Raising a lower bound with T1 and T2 operators, a few at a time: two N–H σ bonds and two lone pairs of aminoacetonitrile

Aminoacetonitrile (C₂H₄N₂, SMILES NCC#N, with its heavy atoms numbered from the left). Bond lengths in Å: N1–H5, N1–H6 1.01. We keep 8 electrons in 6 delocalized RHF/6-31G* orbitals, named by their main parts, and freeze the other 22. Filled in the mean field: 1 = σ(N1–H5) + σ(N1–H6) + sp(N1), 2 = σ(N1–H5) − σ(N1–H6), 3 = sp(N4), 4 = sp(N1). Empty: 5 = σ*(N1–H5) + σ*(N1–H6), 6 = σ*(N1–H5) − σ*(N1–H6).

Let a_p and b_p remove an up and a down electron from orbital p, and E_pq = a_p†a_q + b_p†b_q. Then H = Σ h_pq E_pq + ½ Σ (pq|rs) (E_pq E_rs − δ_qr E_ps) is defined by these rounded integrals, with h_pq = h_qp and (pq|rs) = (qp|rs) = (rs|pq). Any others are set to zero. That can drop small repulsion integrals. With that and the rounding, this H is only a model of the active space. Energies are in millihartree.
h11 = −4087, h22 = −3612, h33 = −2218, h44 = −3463, h55 = −2728, h66 = −2760, h13 = −2, h14 = −8, h15 = −539, h26 = −481, h34 = 19, h35 = −6, h45 = 119
(11|11) = 686, (11|22) = 600, (11|33) = 139, (11|44) = 565, (11|55) = 590, (11|66) = 573, (22|22) = 592, (22|33) = 141, (22|44) = 524, (22|55) = 535, (22|66) = 570, (33|33) = 762, (33|44) = 140, (33|55) = 141, (33|66) = 140, (44|44) = 650, (44|55) = 482, (44|66) = 526, (55|55) = 557, (55|66) = 531, (66|66) = 583
(12|12) = 146, (14|14) = 79, (15|15) = 119, (16|16) = 53, (24|24) = 28, (25|25) = 67, (26|26) = 135, (45|45) = 33, (46|46) = 36, (56|56) = 115
(11|14) = −14, (11|15) = 133, (11|26) = 73, (11|34) = −6, (11|45) = −18, (22|14) = −11, (22|15) = 71, (22|26) = 73, (22|34) = −6, (22|45) = −14, (33|14) = −9, (33|34) = 12, (44|14) = 54, (44|15) = 117, (44|26) = 133, (44|34) = −8, (44|45) = −34, (55|14) = −33, (55|15) = 84, (55|26) = 27, (55|34) = −5, (55|45) = −13, (66|14) = −2, (66|15) = 64, (66|26) = 76, (66|34) = −6, (66|45) = −10
(12|16) = −7, (12|24) = −9, (12|25) = −45, (12|46) = 47, (12|56) = 110, (14|15) = 8, (14|26) = 39, (14|45) = 18, (15|26) = 90, (15|34) = −2, (15|45) = −31, (16|24) = 22, (16|25) = 49, (16|56) = −33, (24|25) = 13, (24|46) = 13, (24|56) = −20, (25|46) = −22, (25|56) = −62, (26|34) = −2, (26|45) = −33, (46|56) = 36

E₀ is the lowest energy of this finite-basis H for 8 electrons with total spin 0. ⟨H⟩ is linear in the moments γ_pq = ⟨E_pq⟩ and Γ(pq|rs) = ⟨E_pq E_rs⟩ − δ_qr γ_ps, the spin-free one- and two-electron reduced density matrices (RDMs). As H is real, we can take the state to be real, with γ_pq = γ_qp and Γ(pq|rs) = Γ(rs|pq) = Γ(qp|sr). Minimizing ⟨H⟩ over all values of the moments that meet a chosen set of necessary conditions is a semidefinite program, and gives a lower bound (the variational 2-RDM method, or bootstrap).

Our operators are the excitations E_pq, the triplet excitations M_pq = √6 b_p†a_q, the singlet pairs S_pq = b_q a_p + b_p a_q, the triplet pairs T_pq = √6 a_q a_p, the hole pairs S† and T†, and c_p = √2 a_p and c†. The square roots only clear fractions. Averaging a state over all directions of its spin leaves γ and Γ unchanged, so we always do so, for trial states too. Then γ and Γ determine the averages of our operators' products, through ⟨a_p†a_q⟩ = γ_pq/2, ⟨a_p†b_r†b_s a_q⟩ = [2Γ(pq|rs) + Γ(ps|rq)]/6 and ⟨a_p†a_r†a_s a_q⟩ = [Γ(pq|rs) − Γ(ps|rq)]/6, and the same with a and b exchanged.

The N-representability conditions that we impose are:
- Sum rules, two for the number of electrons and one for the total spin: Σ γ_pp = 8, Σ_r Γ(pq|rr) = 7γ_pq and Σ_r Γ(pr|rq) = −2γ_pq.
- The square O†O has ⟨O†O⟩ ≥ 0 for every real combination O of the operators in a chosen basis, so that their moment matrix ⟨A†B⟩ is positive semidefinite. It has a block for each type of operator, and the constant 1 counts as type E. Complete blocks give the P (S, T), Q (S†, T†) and G (E, M) conditions.

For a cubic operator O, the three-body terms cancel in the anticommutator {O†, O} = O†O + OO†, which we take as its square. So ⟨{O†, O}⟩ ≥ 0 is one more condition on the same moments (Erdahl). Cubic operators in the basis get blocks of their own, with entries ⟨{A†, B}⟩. The blocks Ec and Ma hold the products E_pq c_r (spin 1/2) and M_pq a_r (spin 3/2), and if complete they give the T2 condition. Sc and Ta hold S_pq c_r (spin 1/2) and T_pq a_r (spin 3/2), and give T1. Not all are independent, as S_pq c_r + S_qr c_p + S_rp c_q = 0. As in the T2′ condition, block Ec can also take linear operators L′ and L″, through ⟨(O + L′)†(O + L′) + (O + L″)(O + L″)†⟩ ≥ 0. We still write this as ⟨{O†, O}⟩, counting L′ and L″ among O's terms and marking them, as in c1′ and c1″.

This H is small enough to diagonalize, so we do that first. To make a trial state, we take the main kets of the exact lowest state, and optimize and round their amplitudes. This trial state, which we don't normalize, gives an upper bound. In its kets, pq creates the singlet pair a_p†b_q† + a_q†b_p†, and pp creates a_p†b_p†.
ψ = 1000|11 22 33 44⟩ − 75|11 33 44 66⟩ − 51|22 33 44 55⟩ − 41|11 33 44 55⟩ + 31|12 33 44 56⟩ − 22|11 22 33 66⟩ − 21|11 22 33 55⟩ − 20|22 33 44 66⟩ − 19|14 22 33 55⟩ − 17|11 24 33 56⟩ − 13|15 26 33 44⟩ + 8|33 44 55 66⟩ + 6|11 22 35 44⟩ + 4|11 22 33 45⟩ + 3|11 26 33 45⟩ + 3|11 33 55 66⟩ + 3|14 33 55 66⟩ − 2|14 22 33 66⟩ − |26 33 44 55⟩
Its energy is U ≈ −16176.855, and its correlation energy, counted from its first ket, is 37. The orbitals hold 1.99, 1.98, 2.00, 2.00, 0.02 and 0.02 electrons, each rounded separately. By the gap we mean U minus the lower bound, and by a gain or loss a rise or fall of the lower bound. We also use E₀ to judge our progress and decide when to stop.

We start with every linear and quadratic operator in the basis. The bound is then −16178.212.

At each step we look for single operators or small groups that would rule out the current minimizer, and shortlist them, mainly by cheap estimates that use ψ. We try each candidate by solving again, and keep the one that raises the bound most per operator. Those that we show or work through are picked afterwards: the winner, and a sample that favours large gains and violations. Choices are made before rounding, and ties or very near ties are broken arbitrarily. Gains, losses and computed bounds follow from the rounded gaps, so a very small gain or loss shows as zero. Moments, matrix entries, weights and other diagnostics are each rounded from unrounded values, so they can disagree in the last digits, or show as zero when small. Numbers are computed in floating point unless they are called proved. Proved bounds are rounded outwards, and the windows between them come from the printed numbers, as do percentages. By the minimizer we mean the optimal moments, taken near their analytic centre if they aren't unique.

In tables, O combines the new operators, and perhaps some already in the basis, so that its square has a negative average at the minimizer.

Steps 1 to 3, showing only what we keep:
step | gap | add | O | ⟨{O†, O}⟩ | in ψ | gain
1 | 1.357 | M52a6, M61a6, M62a5, M64a6 | M61a6 + M62a5 + 0.6 M52a6 − 0.6 M64a6 | −0.010 | 0.0014 | 0.565
2 | 0.792 | M21a2 | M61a6 + 0.9 M62a5 − 0.6 M21a2 − 0.6 M64a6 | −0.0020 | 0.0024 | 0.062
3 | 0.730 | M65a6 | M52a6 + 0.8 M65a6 + 0.5 M62a5 | −0.0031 | 0.0030 | 0.040

The dual solution is a certificate: it writes ⟨H⟩ as the bound plus nonnegative terms, such as weighted squares. A term's slack is its value in ψ, so the slacks add up to the gap and show where the bound, or ψ, falls short. In a tight certificate, an operator's square can therefore have a large weight only if the operator nearly annihilates ψ. A certificate's split into squares isn't unique, so squares that we quote in different places can come from different splits.

Step 4. The gap is 0.690. We try 29 candidates, and show 5.
Terms with most slack, taking at most one from each block: the square of E12 − 0.89 E25 + 0.67 E56 + 0.51 E65 + … with weight 113 has 0.17; the square of M62a5 + M61a6 − 0.56 M64a6 + 0.4 M52a6 + … with weight 87 has 0.07.
The off-diagonal moments that lower the minimizer's energy most, relative to ψ, are Γ(15|15) = −0.106 (−0.101 in ψ; coefficient 119 in ⟨H⟩, counting every term with this moment), Γ(11|45) = 0.030 (0.015 in ψ; coefficient −36 in ⟨H⟩), Γ(44|45) = 0.015 (0.008 in ψ; coefficient −68 in ⟨H⟩) and Γ(26|26) = −0.1517 (−0.1483 in ψ; coefficient 135 in ⟨H⟩).
Gains from some candidates: M11a4 → 0.009; M12a6 and M42a6 → 0.028; M62a3 → 0.023; M42a6 → 0.023; S15c6 and S16c5 → 0.000.
A larger group can help where its members can't. So when progress is slow, we may also add many of a block's operators at once, and repeatedly drop those that the certificate needs least. Of the groups along the way that are small enough for one step (never over 14) and keep over 15% of the gain that the pruning starts with, we take the one that gains most per operator. Blocks that are hardly violated or lack fewer than four operators are left out. A dash means that the operators added gain too little to be worth pruning, or that pruning left no such group. In blocks Ec, Ma and Sc the pruning starts from only 64 of the missing operators.
block | lowest eigenvalue if complete | missing operators | gain from all | group left by pruning | its gain | per operator
Ec | −0.0044 | 228 | 0.653 | E11c5, E15c1, E15c4, E22c5, E26c1, E44c5, E45c4, c5″ | 0.071 | 0.0089
Ma | −0.0042 | 84 | 0.592 | M21a6, M22a5, M51a4, M61a2, M62a4 | 0.096 | 0.019
Sc | −0.0042 | 90 | 0.469 | S11c4, S22c1, S44c1, S55c1, S55c4, S56c2, S66c1, S66c4 | 0.140 | 0.018
We keep M62a3.

If a square averages to −v at the minimizer, forcing it up to zero should raise the bound by about kv²/2, where k is its stiffness. A new operator often gains more than that, since it allows other squares too. One extra solve gives the stiffness of every square: 1/k = gᵀ(∇²Φ)⁻¹g, where g is the gradient of that average with respect to the independent moments, and Φ = −μ Σ log det is the interior-point solver's barrier, summed over the blocks and scalar inequalities, at the central path's point with μ = gap/200.

Step 5. The gap is 0.667. We try 25 candidates, and show 9.
Slack in each block or other part of the certificate, leaving out any that rounds to zero: E 0.34, M 0.07, S 0.07, S† 0.08, T† 0.06, Ma 0.05.
The minimizer has Γ(55|66) = 0.0104 (0.0077 in ψ) and Γ(22|55) = 0.0239 (0.0224 in ψ). For A = M52a6, B = M65a6, C = M62a5 and D = M12a6,
⟨{A†, A}⟩ = 3γ55 − 2Γ(22|55) + Γ(22|66) − Γ(25|52) − Γ(26|62) − 2Γ(55|66) − Γ(56|65) = 0.01008
⟨{A†, B}⟩ = −3Γ(25|65) = 0.00033, ⟨{B†, B}⟩ = 3γ66 − Γ(55|66) − 2Γ(56|65) − 3Γ(66|66) = 0.00232
⟨{A†, C}⟩ = −3Γ(56|56) = −0.02390, ⟨{B†, C}⟩ = Γ(25|56) − Γ(26|55) + 3Γ(26|66) = −0.00067, ⟨{C†, C}⟩ = 3γ66 + Γ(22|55) − 2Γ(22|66) − Γ(25|52) − Γ(26|62) − 2Γ(55|66) − Γ(56|65) = 0.0573
⟨{A†, D}⟩ = 3γ15 − Γ(12|25) − 2Γ(15|22) − 2Γ(15|66) − Γ(16|65) = −0.00113, ⟨{B†, D}⟩ = −Γ(12|56) − 2Γ(16|52) = 0.00493, ⟨{C†, D}⟩ = −3Γ(16|56) = −0.0003, ⟨{D†, D}⟩ = 3γ11 − 2Γ(11|22) − 2Γ(11|66) − Γ(12|21) − Γ(16|61) + Γ(22|66) − Γ(26|62) = 0.0130
So O = A − 0.7B + 0.4C + 0.3D has ⟨{O†, O}⟩ = −0.00047, against 0.0026 in ψ.
Adding M12a6 would give the enlarged matrix the lowest eigenvalue −0.00042, whose eigenvector's square has stiffness 9400, which suggests a gain of 0.001. It gains 0.002.
Other candidates:
add | lowest eigenvector of the enlarged matrix | eigenvalue −v | eigenvector's square in ψ | k | kv²/2 | gain
M11a4 | 0.6 M21a2 + 0.6 M52a6 − 0.4 M61a6 − 0.3 M11a4 + … | −0.00050 | 0.0017 | 27000 | 0.003 | 0.009
M11a5 | 0.7 M65a6 + 0.5 M61a6 + 0.4 M62a5 + 0.3 M11a5 + … | −0.00013 | 0.00053 | 26000 | <0.001 | 0.001
M12a6, M42a6 | 0.5 M65a6 − 0.5 M62a5 − 0.4 M52a6 − 0.4 M61a6 + … | −0.00089 | 0.00075 | 26000 | 0.010 | 0.028
M24a6 | 0.7 M52a6 + 0.6 M62a5 + 0.4 M61a6 + 0.05 M24a6 + … | −0.00010 | 0.00041 | 140000 | 0.001 | 0.008
M41a4 | 0.8 M52a6 + 0.4 M21a2 + 0.4 M41a4 + 0.3 M62a5 + … | −0.00023 | 0.0012 | 33000 | 0.001 | 0.004
M42a6 | 0.7 M61a6 + 0.6 M62a5 − 0.4 M64a6 − 0.2 M42a6 + … | −0.00049 | 0.0010 | 77000 | 0.009 | 0.024
M51a5 | 0.8 M52a6 + 0.4 M62a5 − 0.4 M51a5 − 0.1 M61a6 + … | −0.00025 | 0.0011 | 36000 | 0.001 | 0.004
S15c6, S16c5 | 0.9 S16c5 − 0.4 S15c6 | −0.00021 | 0.00066 | 12000 | <0.001 | 0.001
We keep M42a6. Since M42a6 puts an electron into the nearly full sp(N1), and its adjoint puts an electron into the nearly full orbital 2, both nearly annihilate ψ, and its square averages to only 0.018 there. The new certificate has M42a6 in the square of M61a6 + 0.98 M62a5 − 0.55 M64a6 + 0.37 M52a6 − 0.06 M42a6 + …, with weight 89, and its cross terms with M42a6 supply 3.9 of the coefficient 26 of Γ(24|52) in ⟨H⟩.

Step 6. The gap is 0.643. We try 38 candidates, and show 4.
Gains from some candidates: M11a5, M21a6, M22a4 and M22a5 → 0.051; M12a5, M21a5, M41a6 and M42a5 → 0.021; M12a6 → 0.004; S14c6, S15c2, S22c6 and S45c2 → 0.008.
We again add many operators at once and prune them. In blocks Ec, Ma and Sc the pruning starts from only 64 of the missing operators.
block | lowest eigenvalue if complete | missing operators | gain from all | group left by pruning | its gain | per operator
Ec | −0.0037 | 228 | 0.606 | E11c5, E15c1, E15c4, E22c5, E26c1, E44c5, E45c4, c5″ | 0.057 | 0.0071
Ma | −0.0040 | 82 | 0.545 | M11a5, M11a6, M12a6, M14a6, M21a5, M21a6, M22a5, M22a6, M24a5, M41a6, M42a5, M52a4, M55a6, M61a2 | 0.300 | 0.021
Sc | −0.0041 | 90 | 0.446 | S11c5, S12c6, S14c5, S15c6, S16c5, S22c5, S44c5, S55c4, S66c2, S66c5 | 0.069 | 0.0069
We keep M11a5, M11a6, M12a6, M14a6, M21a5, M21a6, M22a5, M22a6, M24a5, M41a6, M42a5, M52a4, M55a6 and M61a2.

Step 7. The gap is 0.343. We try 30 candidates, and show 9.
Slack by part: E 0.107, M 0.026, S 0.046, S† 0.025, T† 0.031, Ma 0.108.
Terms with most slack: the square of E25 − 0.8 E12 − 0.7 E46 − 0.57 E56 + … with weight 40 has 0.05; the square of M62a5 + 0.96 M61a6 − 0.51 M64a6 + 0.46 M52a6 + … with weight 78 has 0.037; the square of T15† + 0.82 T26† − 0.38 T45† + 0.04 T14† + … with weight 95 has 0.027.
The minimizer has Γ(55|55) = 0.0113 (0.0109 in ψ) and Γ(55|66) = 0.0089 (0.0077 in ψ). For A = M55a6, B = M22a6, C = M11a6 and D = M35a6,
⟨{A†, A}⟩ = 3γ55 − 3Γ(55|55) − Γ(55|66) − 2Γ(56|65) = 0.00201
⟨{A†, B}⟩ = −Γ(22|55) − 2Γ(25|52) = 0.00534, ⟨{B†, B}⟩ = 3γ22 − 3Γ(22|22) − Γ(22|66) − 2Γ(26|62) = 0.0155
⟨{A†, C}⟩ = −Γ(11|55) − 2Γ(15|51) = −0.00633, ⟨{B†, C}⟩ = −Γ(11|22) − 2Γ(12|21) = −0.0157, ⟨{C†, C}⟩ = 3γ11 − 3Γ(11|11) − Γ(11|66) − 2Γ(16|61) = 0.024
⟨{A†, D}⟩ = 3γ35 − 3Γ(35|55) − 2Γ(35|66) − Γ(36|65) = 0.0378, ⟨{B†, D}⟩ = −Γ(22|35) − 2Γ(23|52) = 0.000, ⟨{C†, D}⟩ = −Γ(11|35) − 2Γ(13|51) = 0.000, ⟨{D†, D}⟩ = 3γ33 − 2Γ(33|55) − 2Γ(33|66) − Γ(35|53) − Γ(36|63) + Γ(55|66) − Γ(56|65) = 5.88
So O = A − 0.2B + 0.1C − 0.006D has ⟨{O†, O}⟩ = −0.00015, against 0.00019 in ψ.
Adding M35a6 would give eigenvalue −0.00020 and stiffness 260000, so we expect 0.005. It gains 0.008.
Other candidates:
add | eigenvector | −v | in ψ | k | kv²/2 | gain
M11a4 | 0.6 M21a2 − 0.4 M62a5 − 0.3 M61a6 − 0.3 M11a4 + … | −0.00045 | 0.00035 | 99000 | 0.010 | 0.023
M14a5 | 0.5 M65a6 + 0.5 M21a6 + 0.5 M22a5 − 0.3 M14a5 + … | −0.00079 | 0.00020 | 90000 | 0.028 | 0.027
M22a4 | 0.7 M21a2 + 0.4 M22a4 + 0.3 M11a5 − 0.3 M21a6 + … | −0.00057 | 0.00024 | 81000 | 0.013 | 0.015
M51a4 | 0.7 M65a6 + 0.5 M11a5 + 0.3 M12a6 + 0.012 M51a4 + … | −0.00033 | 0.00021 | 250000 | 0.014 | 0.022
M52a5 | 0.5 M55a6 − 0.5 M22a6 + 0.5 M14a6 − 0.09 M52a5 + … | −0.00021 | 0.00033 | 300000 | 0.007 | 0.011
M52a5, M62a6 | 0.6 M62a6 − 0.5 M41a6 + 0.4 M52a5 − 0.3 M42a5 + … | −0.00074 | 0.00023 | 57000 | 0.016 | 0.031
M54a5 | 0.6 M61a6 + 0.6 M62a5 − 0.3 M65a6 + 0.2 M54a5 + … | −0.00017 | 0.00041 | 220000 | 0.003 | 0.007
M62a4 | 0.6 M21a6 + 0.6 M22a5 − 0.5 M11a5 + 0.011 M62a4 + … | −0.00043 | 0.00032 | 140000 | 0.013 | 0.009
We keep M14a5. Since M14a5 puts an electron into the nearly full orbital 1, and its adjoint puts an electron into the nearly full sp(N1), both nearly annihilate ψ, and its square averages to only 0.026 there. The new certificate has M14a5 in the square of M65a6 + 0.66 M21a6 + 0.6 M22a5 − 0.39 M14a5 + 0.38 M12a6 + …, with weight 28, and its cross terms with M14a5 supply −8.2 of the coefficient −40 of Γ(24|65) in ⟨H⟩.

Step 8. The gap is 0.316. We try 30 candidates, and show 7.
The minimizer has Γ(55|55) = 0.0112 (0.0109 in ψ) and Γ(55|66) = 0.0088 (0.0077 in ψ). For A = M55a6, B = M22a6, C = M11a6 and D = M52a5,
⟨{A†, A}⟩ = 3γ55 − 3Γ(55|55) − Γ(55|66) − 2Γ(56|65) = 0.002125
⟨{A†, B}⟩ = −Γ(22|55) − 2Γ(25|52) = 0.005377, ⟨{B†, B}⟩ = 3γ22 − 3Γ(22|22) − Γ(22|66) − 2Γ(26|62) = 0.01541
⟨{A†, C}⟩ = −Γ(11|55) − 2Γ(15|51) = −0.00656, ⟨{B†, C}⟩ = −Γ(11|22) − 2Γ(12|21) = −0.01560, ⟨{C†, C}⟩ = 3γ11 − 3Γ(11|11) − Γ(11|66) − 2Γ(16|61) = 0.0243
⟨{A†, D}⟩ = 2Γ(25|56) + Γ(26|55) = 0.00162, ⟨{B†, D}⟩ = −2Γ(25|56) − Γ(26|55) = −0.00162, ⟨{C†, D}⟩ = 0, ⟨{D†, D}⟩ = 3γ55 − Γ(22|55) − 2Γ(25|52) − 3Γ(55|55) = 0.0277
So O = A − 0.24B + 0.1C − 0.07D has ⟨{O†, O}⟩ = −0.000034, against 0.00042 in ψ.
Adding M52a5 would give eigenvalue −0.00020 and stiffness 300000, so we expect 0.006. It gains 0.011.
Other candidates:
add | eigenvector | −v | in ψ | k | kv²/2 | gain
M11a4 | 0.6 M21a6 + 0.5 M12a6 − 0.4 M21a2 + 0.2 M11a4 + … | −0.00026 | 0.00030 | 75000 | 0.003 | 0.010
M24a6, M51a5, M54a5 | 0.6 M51a5 + 0.4 M21a6 + 0.4 M22a5 − 0.3 M54a5 + … | −0.00086 | 0.00031 | 73000 | 0.027 | 0.059
M51a2 | 0.8 M21a5 − 0.4 M11a6 − 0.3 M24a5 − 0.013 M51a2 + … | −0.00012 | 0.000093 | 160000 | 0.001 | 0.002
M51a4 | 0.5 M11a5 − 0.5 M22a5 − 0.4 M21a6 + 0.014 M51a4 + … | −0.00029 | 0.00040 | 350000 | 0.015 | 0.015
M51a6, M54a6, M62a6 | 0.6 M62a6 + 0.6 M55a6 − 0.4 M22a6 − 0.3 M51a6 + … | −0.0013 | 0.00036 | 26000 | 0.022 | 0.033
M62a4 | 0.6 M11a5 − 0.5 M21a6 − 0.5 M22a5 − 0.011 M62a4 + … | −0.00038 | 0.00021 | 260000 | 0.019 | 0.016
We keep M24a6, M51a5 and M54a5.

Step 9. The gap is 0.257. We try 31 candidates, and show 8.
The minimizer has Γ(22|55) = 0.02259 (0.02236 in ψ) and Γ(26|45) = 0.050 (0.046 in ψ; coefficient −66 in ⟨H⟩). For A = M21a5, B = M12a5, C = M51a2 and D = M61a4,
⟨{A†, A}⟩ = 3γ22 − 2Γ(11|22) + Γ(11|55) − Γ(12|21) − Γ(15|51) − 2Γ(22|55) − Γ(25|52) = 0.014401
⟨{A†, B}⟩ = −3Γ(12|12) = −0.02119, ⟨{B†, B}⟩ = 3γ11 − 2Γ(11|22) − 2Γ(11|55) − Γ(12|21) − Γ(15|51) + Γ(22|55) − Γ(25|52) = 0.0545
⟨{A†, C}⟩ = −3Γ(25|25) = 0.2385, ⟨{B†, C}⟩ = 3Γ(15|15) = −0.3106, ⟨{C†, C}⟩ = 3γ55 + Γ(11|22) − 2Γ(11|55) − Γ(12|21) − Γ(15|51) − 2Γ(22|55) − Γ(25|52) = 5.890
⟨{A†, D}⟩ = −Γ(25|46) − 2Γ(26|45) = −0.1314, ⟨{B†, D}⟩ = 0, ⟨{C†, D}⟩ = −2Γ(24|65) − Γ(25|64) = −0.008, ⟨{D†, D}⟩ = 3γ66 + Γ(11|44) − 2Γ(11|66) − Γ(14|41) − Γ(16|61) − 2Γ(44|66) − Γ(46|64) = 5.91
So O = A + 0.23B − 0.03C + 0.022D has ⟨{O†, O}⟩ = −0.00010, against 0.00038 in ψ.
Adding M12a5, M51a2 and M61a4 would give eigenvalue −0.00062 and stiffness 85000, so we expect 0.016. They gain 0.043, and separately they gain 0.011, 0.005 and 0.002.
Other candidates:
add | eigenvector | −v | in ψ | k | kv²/2 | gain
M23a6 | 0.8 M51a5 − 0.4 M62a5 − 0.3 M54a5 + 0.2 M23a6 + … | −0.00020 | 0.00017 | 600000 | 0.012 | 0.013
M31a3 | 0.7 M51a5 + 0.5 M31a3 + 0.3 M61a6 − 0.2 M62a5 + … | −0.00014 | 0.00015 | 880000 | 0.009 | 0.014
M41a4 | 0.6 M41a4 + 0.5 M21a2 − 0.4 M51a5 + 0.3 M54a5 + … | −0.00024 | 0.00034 | 190000 | 0.005 | 0.014
M41a5 | 0.6 M41a5 − 0.4 M61a6 − 0.4 M62a5 + 0.3 M42a6 + … | −0.00061 | 0.00031 | 61000 | 0.011 | 0.017
M51a3 | 0.8 M51a5 + 0.3 M61a6 − 0.3 M62a5 − 0.006 M51a3 + … | −0.00020 | 0.00019 | 530000 | 0.011 | 0.014
M52a5, M62a6 | 0.6 M62a6 − 0.4 M41a6 + 0.4 M52a5 − 0.3 M42a5 + … | −0.00046 | 0.00020 | 88000 | 0.009 | 0.019
M62a4 | 0.5 M61a6 − 0.4 M21a6 − 0.4 M24a6 − 0.023 M62a4 + … | −0.00028 | 0.00037 | 130000 | 0.005 | 0.012
We keep M41a5.

Step 10. The gap is 0.240. We try 29 candidates, and show 8.
add | eigenvector | −v | in ψ | k | kv²/2 | gain
M13a5 | 0.8 M51a5 − 0.3 M62a5 − 0.3 M54a5 + 0.1 M13a5 + … | −0.00024 | 0.00015 | 630000 | 0.018 | 0.022
M23a6 | 0.8 M51a5 − 0.4 M62a5 − 0.3 M54a5 + 0.2 M23a6 + … | −0.00021 | 0.00015 | 730000 | 0.016 | 0.019
M31a3 | 0.7 M51a5 + 0.5 M31a3 − 0.3 M62a5 + 0.2 M61a6 + … | −0.00015 | 0.00013 | 1100000 | 0.012 | 0.020
M51a3 | 0.8 M51a5 − 0.3 M62a5 + 0.3 M61a6 − 0.006 M51a3 + … | −0.00023 | 0.00017 | 630000 | 0.017 | 0.020
M51a4 | 0.4 M14a5 + 0.4 M61a6 − 0.4 M42a6 + 0.023 M51a4 + … | −0.00039 | 0.00043 | 98000 | 0.007 | 0.013
M52a5 | 0.7 M14a6 + 0.4 M41a6 − 0.4 M22a6 − 0.06 M52a5 + … | −0.000075 | 0.00019 | 1400000 | 0.004 | 0.005
M62a4 | 0.5 M21a6 − 0.4 M61a6 + 0.4 M24a6 + 0.024 M62a4 + … | −0.00033 | 0.00047 | 100000 | 0.005 | 0.010
M62a6 | 0.6 M14a6 − 0.6 M22a6 + 0.5 M41a6 + 0.06 M62a6 + … | −0.000047 | 0.00015 | 1400000 | 0.002 | 0.002
We keep M13a5.

Step 11. The gap is 0.218. We try 29 candidates, and show 9.
Slack by part: E 0.068, M 0.012, S 0.025, S† 0.018, T† 0.019, Ma 0.076.
Terms with most slack: the square of E15 + 0.7 E26 + 0.47 E11 − 2.61 + … with weight 230 has 0.05; the square of M11a6 − 0.91 M21a5 + 0.6 M22a6 + 0.47 M14a6 + … with weight 55 has 0.023; the square of T15† + 0.76 T26† − 0.26 T45† + 0.06 T14† + … with weight 56 has 0.018.
add | eigenvector | −v | in ψ | k | kv²/2 | gain
M12a5 | 0.7 M11a6 − 0.4 M21a5 − 0.4 M55a6 + 0.3 M12a5 + … | −0.00023 | 0.000071 | 410000 | 0.011 | 0.015
M12a5, M51a2, M61a4 | 0.6 M21a5 + 0.5 M24a5 + 0.3 M42a5 + 0.3 M12a5 + … | −0.00053 | 0.00020 | 81000 | 0.011 | 0.039
M22a4 | 0.5 M12a6 + 0.5 M21a6 − 0.5 M21a2 − 0.3 M22a4 + … | −0.00016 | 0.00024 | 350000 | 0.004 | 0.006
M25a6 | 0.6 M65a6 + 0.4 M62a5 + 0.4 M22a5 + 0.012 M25a6 + … | −0.00026 | 0.00027 | 210000 | 0.007 | 0.015
M35a6 | 0.5 M21a5 − 0.5 M11a6 + 0.5 M55a6 − 0.003 M35a6 + … | −0.000027 | 0.00014 | 3400000 | 0.001 | 0.002
M41a4 | 0.5 M41a4 + 0.5 M21a2 − 0.3 M51a5 − 0.3 M61a6 + … | −0.000019 | 0.00043 | 220000 | <0.001 | 0.000
M51a4 | 0.5 M14a5 + 0.4 M61a6 − 0.4 M42a6 + 0.022 M51a4 + … | −0.00040 | 0.00048 | 89000 | 0.007 | 0.011
M52a5 | 0.7 M14a6 + 0.4 M41a6 − 0.4 M21a5 − 0.05 M52a5 + … | −0.000076 | 0.00020 | 970000 | 0.003 | 0.003
M62a6 | 0.6 M14a6 − 0.5 M22a6 + 0.5 M41a6 + 0.06 M62a6 + … | −0.000045 | 0.00017 | 950000 | 0.001 | 0.001
We keep M12a5.

Step 12. The gap is 0.203. We try 29 candidates, and show 6.
add | eigenvector | −v | in ψ | k | kv²/2 | gain
M22a4 | 0.6 M21a2 − 0.4 M12a6 − 0.4 M21a6 + 0.3 M22a4 + … | −0.00022 | 0.00024 | 280000 | 0.007 | 0.010
M51a2 | 0.6 M14a6 + 0.4 M41a6 + 0.4 M21a5 − 0.01 M51a2 + … | −0.000035 | 0.000093 | 570000 | <0.001 | 0.001
M51a2, M61a4 | 0.6 M24a5 + 0.6 M21a5 + 0.3 M42a5 + 0.3 M12a5 + … | −0.00052 | 0.00025 | 53000 | 0.007 | 0.024
M51a4 | 0.5 M14a5 − 0.4 M42a6 − 0.3 M24a6 + 0.03 M51a4 + … | −0.00050 | 0.00048 | 67000 | 0.008 | 0.015
M51a6 | 0.8 M14a6 + 0.4 M41a6 − 0.3 M22a6 + 0.03 M51a6 + … | −0.000058 | 0.00017 | 790000 | 0.001 | 0.002
M62a4 | 0.6 M24a6 − 0.4 M14a5 − 0.4 M61a6 + 0.03 M62a4 + … | −0.00037 | 0.00051 | 68000 | 0.005 | 0.009
We keep M51a4. To see why M14a5 and M51a4 go together, note that M14a5|22 33 44 55⟩ = M51a4|11 22 33 44⟩. These kets have amplitudes −51 and 1000 in ψ, so they cancel in M14a5 + 0.051 M51a4. Its square averages to 0.010 in ψ, against 0.026 for M14a5 alone.

Step 13. The gap is 0.188. We try 30 candidates, and show 8.
add | eigenvector | −v | in ψ | k | kv²/2 | gain
M11a2 | 0.5 M21a5 − 0.5 M14a6 − 0.5 M11a6 + 0.2 M11a2 + … | −0.00013 | 0.00022 | 550000 | 0.005 | 0.007
M11a2, M12a4, M62a6 | 0.6 M11a2 + 0.4 M21a5 − 0.4 M11a6 + 0.3 M55a6 + … | −0.00043 | 0.00020 | 94000 | 0.009 | 0.013
M15a6 | 0.7 M14a6 + 0.4 M41a6 − 0.4 M21a5 + 0.003 M15a6 + … | −0.000045 | 0.00013 | 990000 | 0.001 | 0.001
M22a4 | 0.6 M21a2 − 0.4 M41a5 + 0.3 M22a4 − 0.3 M21a6 + … | −0.00028 | 0.00020 | 250000 | 0.010 | 0.009
M25a6 | 0.6 M65a6 + 0.4 M62a5 + 0.4 M22a5 + 0.01 M25a6 + … | −0.00017 | 0.00014 | 300000 | 0.004 | 0.010
M44a6 | 0.7 M11a6 − 0.5 M21a5 + 0.3 M14a6 + 0.3 M44a6 + … | −0.000019 | 0.000094 | 3700000 | 0.001 | 0.002
M51a6 | 0.7 M14a6 + 0.4 M41a6 − 0.3 M22a6 + 0.03 M51a6 + … | −0.000056 | 0.00016 | 860000 | 0.001 | 0.001
M62a4 | 0.6 M41a5 + 0.4 M42a6 − 0.4 M24a6 − 0.05 M62a4 + … | −0.00037 | 0.00012 | 240000 | 0.016 | 0.026
We keep M62a4. Note that M24a6|11 33 44 66⟩ = M62a4|11 22 33 44⟩. These kets have amplitudes −75 and 1000 in ψ, so they cancel in M24a6 + 0.075 M62a4. Its square averages to 0.011 in ψ, against 0.044 for M24a6 alone.

Step 14. The gap is 0.162. We try 30 candidates, and show 8.
Terms with most slack: the square of E15 + 0.74 E26 + 0.47 E11 − 2.79 + … with weight 223 has 0.044; the square of S66 + 0.79 S55 + 0.11 S22 + 0.06 S11 + … with weight 92 has 0.017; the square of M51a5 + 0.57 M65a6 − 0.52 M12a6 − 0.48 M62a5 + … with weight 65 has 0.016.
add | eigenvector | −v | in ψ | k | kv²/2 | gain
M11a4 | 0.5 M21a2 − 0.3 M41a5 + 0.3 M61a6 − 0.2 M11a4 + … | −0.00013 | 0.00012 | 560000 | 0.005 | 0.006
M15a6 | 0.7 M14a6 + 0.4 M41a6 − 0.3 M21a5 + 0.003 M15a6 + … | −0.000046 | 0.00013 | 650000 | 0.001 | 0.000
M22a4 | 0.5 M21a2 − 0.3 M41a5 + 0.3 M61a6 + 0.3 M22a4 + … | −0.00017 | 0.00015 | 380000 | 0.005 | 0.007
M23a6 | 0.5 M51a5 − 0.5 M62a5 + 0.3 M12a6 + 0.09 M23a6 + … | −0.000011 | 0.000082 | 4500000 | <0.001 | 0.001
M25a6 | 0.6 M65a6 + 0.3 M62a5 − 0.3 M41a5 + 0.01 M25a6 + … | −0.00017 | 0.00011 | 310000 | 0.004 | 0.010
M51a3 | 0.6 M61a6 + 0.4 M14a5 − 0.3 M24a6 − 0.004 M51a3 + … | −0.000012 | 0.00021 | 990000 | <0.001 | 0.000
M61a4 | 0.6 M24a5 + 0.6 M11a6 − 0.4 M21a5 + 0.018 M61a4 + … | −0.00011 | 0.000054 | 450000 | 0.003 | 0.006
M62a6 | 0.6 M14a6 − 0.5 M11a6 − 0.4 M22a6 + 0.05 M62a6 + … | −0.000026 | 0.000051 | 1500000 | 0.001 | 0.001
We keep M25a6.

Step 15. The gap is 0.152. We try 30 candidates, and show 6.
add | eigenvector | −v | in ψ | k | kv²/2 | gain
M11a2 | 0.6 M14a6 − 0.4 M21a5 + 0.4 M41a6 − 0.1 M11a2 + … | −0.000052 | 0.00018 | 580000 | 0.001 | 0.001
M15a6 | 0.7 M14a6 + 0.5 M41a6 − 0.4 M22a6 + 0.003 M15a6 + … | −0.000047 | 0.000083 | 870000 | 0.001 | 0.002
M22a4 | 0.5 M21a2 − 0.4 M41a5 + 0.4 M61a6 + 0.3 M22a4 + … | −0.00016 | 0.00013 | 440000 | 0.006 | 0.008
M45a6 | 0.5 M21a5 − 0.5 M11a6 + 0.5 M55a6 − 0.002 M45a6 + … | −0.000017 | 0.00016 | 1600000 | <0.001 | 0.001
M51a2, M61a4 | 0.7 M21a5 + 0.4 M11a6 + 0.4 M24a5 + 0.3 M12a5 + … | −0.00031 | 0.00011 | 140000 | 0.007 | 0.017
M61a4 | 0.6 M24a5 + 0.6 M11a6 − 0.4 M21a5 + 0.018 M61a4 + … | −0.00010 | 0.000054 | 490000 | 0.002 | 0.007
We keep M51a2 and M61a4. Note that M24a5|12 33 44 56⟩ = −M61a4|11 22 33 44⟩ and M24a5|15 26 33 44⟩ = M61a4|11 22 33 44⟩. In ψ, |12 33 44 56⟩, |15 26 33 44⟩ and |11 22 33 44⟩ have amplitudes 31, −13 and 1000, so they cancel in M24a5 + 0.044 M61a4. Its square averages to 0.013 in ψ, against 0.025 for M24a5 alone.

Step 16. The gap is 0.135. We try 29 candidates, and show 7.
Slack by part: E 0.048, M 0.007, S 0.020, S† 0.013, T† 0.001, Ma 0.046.
add | eigenvector | −v | in ψ | k | kv²/2 | gain
M11a2, M12a4, M62a6 | 0.5 M11a6 − 0.5 M11a2 − 0.4 M55a6 + 0.3 M12a5 + … | −0.00026 | 0.00016 | 95000 | 0.003 | 0.008
M11a2, M62a6 | 0.7 M11a6 − 0.4 M55a6 + 0.4 M12a5 + 0.3 M24a5 + … | −0.000087 | 0.00013 | 450000 | 0.002 | 0.005
M22a4 | 0.5 M21a2 − 0.3 M21a6 + 0.3 M61a6 + 0.3 M22a4 + … | −0.00012 | 0.00019 | 320000 | 0.002 | 0.006
M41a4 | 0.5 M41a4 − 0.4 M65a6 + 0.4 M21a2 + 0.4 M24a6 + … | −0.000012 | 0.00015 | 1500000 | <0.001 | 0.001
M44a5 | 0.7 M44a5 + 0.6 M14a5 − 0.3 M42a6 − 0.2 M22a5 + … | −0.000013 | 0.000057 | 460000 | <0.001 | 0.000
M44a6 | 0.7 M44a6 + 0.3 M14a6 − 0.3 M21a5 + 0.3 M41a6 + … | −0.000024 | 0.00011 | 360000 | <0.001 | 0.000
M51a6, M54a6, M62a6 | 0.6 M55a6 + 0.5 M62a6 − 0.4 M22a6 − 0.3 M11a6 + … | −0.00028 | 0.00024 | 45000 | 0.002 | 0.005
We keep M22a4.

Step 17. The gap is 0.129. We try 34 candidates, and show 7.
add | eigenvector | −v | in ψ | k | kv²/2 | gain
M11a2 | 0.6 M11a6 + 0.4 M24a5 + 0.4 M12a5 − 0.08 M11a2 + … | −0.000018 | 0.000060 | 1600000 | <0.001 | 0.001
M11a2, M12a4, M41a2, M62a6 | 0.5 M11a2 + 0.4 M21a5 + 0.3 M55a6 + 0.3 M12a4 + … | −0.00033 | 0.000063 | 120000 | 0.007 | 0.015
M51a6, M54a6, M61a5, M62a6 | 0.6 M55a6 + 0.5 M62a6 − 0.5 M22a6 − 0.3 M11a6 + … | −0.00035 | 0.00025 | 36000 | 0.002 | 0.008
M51a6, M54a6, M62a6 | 0.6 M55a6 − 0.5 M22a6 + 0.5 M62a6 − 0.3 M11a6 + … | −0.00030 | 0.00024 | 51000 | 0.002 | 0.007
M51a6, M62a6 | 0.6 M22a6 − 0.6 M55a6 + 0.4 M11a6 − 0.2 M62a6 + … | −0.00013 | 0.00022 | 180000 | 0.002 | 0.005
M52a5 | 0.6 M22a6 − 0.4 M14a6 − 0.4 M41a6 + 0.05 M52a5 + … | −0.000037 | 0.000057 | 1500000 | 0.001 | 0.002
M62a6 | 0.5 M22a6 + 0.4 M11a6 − 0.4 M14a6 − 0.07 M62a6 + … | −0.000054 | 0.000071 | 1100000 | 0.002 | 0.003
We keep M11a2, M12a4, M41a2 and M62a6.

With 39 operators added, the bound is −16176.969 and the gap is 0.114. We stop here, because little is left to gain in this way.

To judge what completing one block would gain, we can add up kv²/2 over the negative eigenvectors that it would have at the last minimizer:
block | lowest eigenvalue | Σ kv²/2 | gain
Ec | −0.00062 | 0.038 | 0.078
Ma | −0.00016 | 0.007 | 0.016
Sc | −0.00026 | 0.023 | 0.017
Ta | 0 | 0 | 0.000
Completing every cubic block would leave a gap of 0.036.

To see which of the first 16 choices still matter, we take each out of the final basis in turn:
operators | gain when added | loss if removed now
M52a6, M61a6, M62a5, M64a6 | 0.565 | 0.124
M21a2 | 0.062 | 0.009
M65a6 | 0.040 | 0.009
M62a3 | 0.023 | 0.011
M42a6 | 0.024 | 0.029
M11a5, M11a6, M12a6, M14a6, M21a5, M21a6, M22a5, M22a6, M24a5, M41a6, M42a5, M52a4, M55a6, M61a2 | 0.300 | 0.424
M14a5 | 0.027 | 0.004
M24a6, M51a5, M54a5 | 0.059 | 0.033
M41a5 | 0.017 | 0.017
M13a5 | 0.022 | 0.018
M12a5 | 0.015 | 0.004
M51a4 | 0.015 | 0.018
M62a4 | 0.026 | 0.011
M25a6 | 0.010 | 0.007
M51a2, M61a4 | 0.017 | 0.017
M22a4 | 0.006 | 0.008

The sum-of-squares certificate for the conditions that we chose, rounded to rational numbers and verified in exact arithmetic, proves E₀ ≥ −16176.969. These are some of its main squares:
weight | operator | slack
116 | M51a5 + 0.67 M61a6 + 0.45 M21a2 − 0.35 M54a5 + … | 0.010
102 | M41a5 + 0.61 M42a6 + 0.3 M12a6 − 0.26 M22a5 + … | 0.004
96 | M11a6 + 0.64 M22a6 + 0.4 M24a5 + 0.34 M12a5 + … | 0.005
85 | M12a6 − 0.71 M65a6 + 0.53 M21a6 − 0.37 M14a5 + … | 0.009
71 | M11a5 − 0.45 M14a5 − 0.4 M21a6 + 0.39 M42a6 + … | 0.002
47 | M22a5 + 0.94 M21a6 + 0.64 M65a6 + 0.52 M62a5 + … | 0.004

With the trial state, we have proved −16176.969 ≤ E₀ ≤ −16176.855, a window of 0.114, or 0.31% of ψ's correlation energy. Our earlier diagonalization gave E₀ ≈ −16176.888, so the lower bound is off by 0.081 and the upper by 0.033.